Density-matrix conditions for a C₁₂H₁₂ cation with one pentagon in the Hubbard model

The neutral parent is C₁₂H₁₂, with the SMILES C=CC(C=C)=C1C(=C)C=CC1=C. Its 12 carbons, numbered in that order, have one π orbital each, and the 12 bonds are 1–2–3–4–5, 6–7–8, 9–10–11–12, 3–6, 6–11 and 7–9. The Hamiltonian is H = −t Σ hᵢⱼ + U Σ nᵢ↑nᵢ↓, where hᵢⱼ = Σσ (c†ᵢσ cⱼσ + h.c.) hops along a bond. Here t = 1 and U = 8, so energies are in units of t.

We bound E₀, the lowest energy of this finite lattice model with 11 π electrons and any spin, by minimizing ⟨H⟩ under conditions that every two-electron density matrix obeys. The dual solutions are verified in interval arithmetic.

Bounds are rounded outwards (lower ones down, upper ones up). Gaps, gains and their percentages come from the printed numbers.

The Hückel levels are −2.374, −1.754, −1.247, −1, −0.765, −0.265, 0.334, 0.445, 1, 1.584, 1.802 and 2.239, so 11 free electrons leave an open shell, with one in the orbital at −0.265. The best determinant found gives E₀ ≤ −3.984 and a Lanczos vector of spin 1/2 over 731,808 determinants gives E₀ ≤ −5.585, a correlation energy of 1.601.

Averaged over spin rotations and the four permutations of the atoms that preserve H, the one- and two-electron density matrices have 1779 distinct entries, which fix ⟨H⟩ and are tied by ⟨Σnᵢ⟩ = 11 and ⟨c†c(Σnᵢ − 11)⟩ = 0. Condition D asks for ⟨A†A⟩ ≥ 0 for every combination A of products cc, which gives blocks of 78 singlet and 66 triplet pairs. Alone, it lets all 55 electron pairs take the ground state of two electrons with the one-body terms divided by 10. That energy is at least −0.4256 for a singlet and −0.4128 for a triplet, so E₀ ≥ 55×(−0.4256) = −23.4080. This puts 9.15 electrons in one orbital.

Q does the same for c†c†, and G for c†c less a constant, with 144 charge and 144 spin operators. T1 and T2 ask for ⟨A†A + AA†⟩ ≥ 0 with A made of ccc or of c†cc, in which three-electron terms cancel. Here their terms lie on at most two atoms or on one of the 16 connected triples. Symmetry splits the blocks further.

conditions | largest block | seconds | E₀ ≥ | gap/correlation energy
DQ | 37 | 3.0 | −10.602 | 313%
DG | 62 | 9.4 | −7.275 | 106%
DQG | 62 | 12 | −6.972 | 87%
DQG + T1 | 71 | 14 | −6.420 | 52%
DQG + T2 terms within a bond | 62 | 12 | −6.853 | 79%
DQG + T2 terms on any two atoms | 172 | 18 | −6.279 | 43%
DQG + T1 + T2 | 220 | 29 | −6.044 | 29%

The optima found violate the missing conditions by these lowest eigenvalues, for A with a unit vector of coefficients over distinct products of spin orbitals.

optimum | Q (singlet, triplet) | G (charge, spin) | T1 (spin ½, 3/2) | T2 (spin ½, 3/2)
D | −4.1, −4.1 | −14, −41 | −3.5, −2.7 | −22, −22
DQ | imposed | −0.87, −0.96 | −0.14, −0.087 | −0.95, −0.95
DG | −0.090, −0.018 | imposed | −0.081, −0.020 | −0.11, −0.064
DQG | imposed | imposed | −0.063, −0.022 | −0.083, −0.052
DQG + T1 | imposed | imposed | imposed | −0.056, −0.057

A most violated T2 operator at the DQG optimum has 3%, 82% and 15% of its weight on one, two and three atoms. Of the 0.928 that T1 and T2 gain together, T1 alone brings 59% and T2 within bonds 13%. Taking one block out of DQG lowers its unrounded bound by 1.191 for D's singlets, 0.437 for G's spin block, 0.302 for Q's singlets, 0.103 for G's charge block and 0.021 for D's triplets, and by under 0.001 for Q's triplets. Some of the uncertified optimal moments compare with the symmetry-averaged trial state's as follows.

moment | DQ | DQG | all five | trial state
⟨n₁⟩ | 0.930 | 0.953 | 0.964 | 0.973
⟨n₂⟩ | 0.922 | 0.921 | 0.937 | 0.944
⟨n₃⟩ | 0.899 | 0.875 | 0.866 | 0.839
⟨n₆⟩ | 0.902 | 0.884 | 0.842 | 0.802
⟨n₇⟩ | 0.906 | 0.893 | 0.888 | 0.878
⟨n₁↑n₁↓⟩ | 0.010 | 0.015 | 0.021 | 0.022
⟨n₂↑n₂↓⟩ | 0.013 | 0.024 | 0.034 | 0.034
⟨n₃↑n₃↓⟩ | 0.009 | 0.025 | 0.040 | 0.035
⟨n₆↑n₆↓⟩ | 0.009 | 0.022 | 0.034 | 0.034
⟨n₇↑n₇↓⟩ | 0.013 | 0.028 | 0.040 | 0.039
⟨h₁₂⟩ | 1.344 | 0.837 | 0.827 | 0.846
⟨h₂₃⟩ | 0.770 | 0.718 | 0.674 | 0.583
⟨h₃₆⟩ | 0.937 | 0.717 | 0.817 | 0.814
⟨h₆₇⟩ | 0.694 | 0.663 | 0.695 | 0.640
⟨h₇₈⟩ | 1.216 | 0.786 | 0.773 | 0.785
⟨S₁·S₂⟩ | −1.579 | −0.523 | −0.526 | −0.575
⟨S₂·S₃⟩ | −0.507 | −0.271 | −0.226 | −0.180
⟨S₃·S₆⟩ | −0.732 | −0.220 | −0.251 | −0.225
⟨S₆·S₇⟩ | −0.381 | −0.180 | −0.167 | −0.117
natural occupation 5 | 1.695 | 1.262 | 1.295 | 1.409
natural occupation 6 | 0.943 | 0.953 | 0.890 | 0.945
natural occupation 7 | 0.208 | 0.582 | 0.558 | 0.565

As U varies, the first three rungs give these lower bounds.

U | best determinant | trial spin | E₀ ≤ | DQ | DG | DQG | last gap/correlation energy
−4 | −26.377 | 1/2 | −27.993 | −220.925 | −29.283 | −29.201 | 75%
1 | −12.049 | 1/2 | −12.266 | −13.029 | −12.350 | −12.334 | 31%
2 | −9.631 | 1/2 | −10.447 | −12.254 | −10.737 | −10.685 | 29%
4 | −6.318 | 1/2 | −7.952 | −11.391 | −8.789 | −8.654 | 43%
8 | −3.984 | 1/2 | −5.585 | −10.602 | −7.275 | −6.972 | 87%
16 | −2.887 | 1/2 | −4.034 | −10.014 | −6.509 | −6.000 | 171%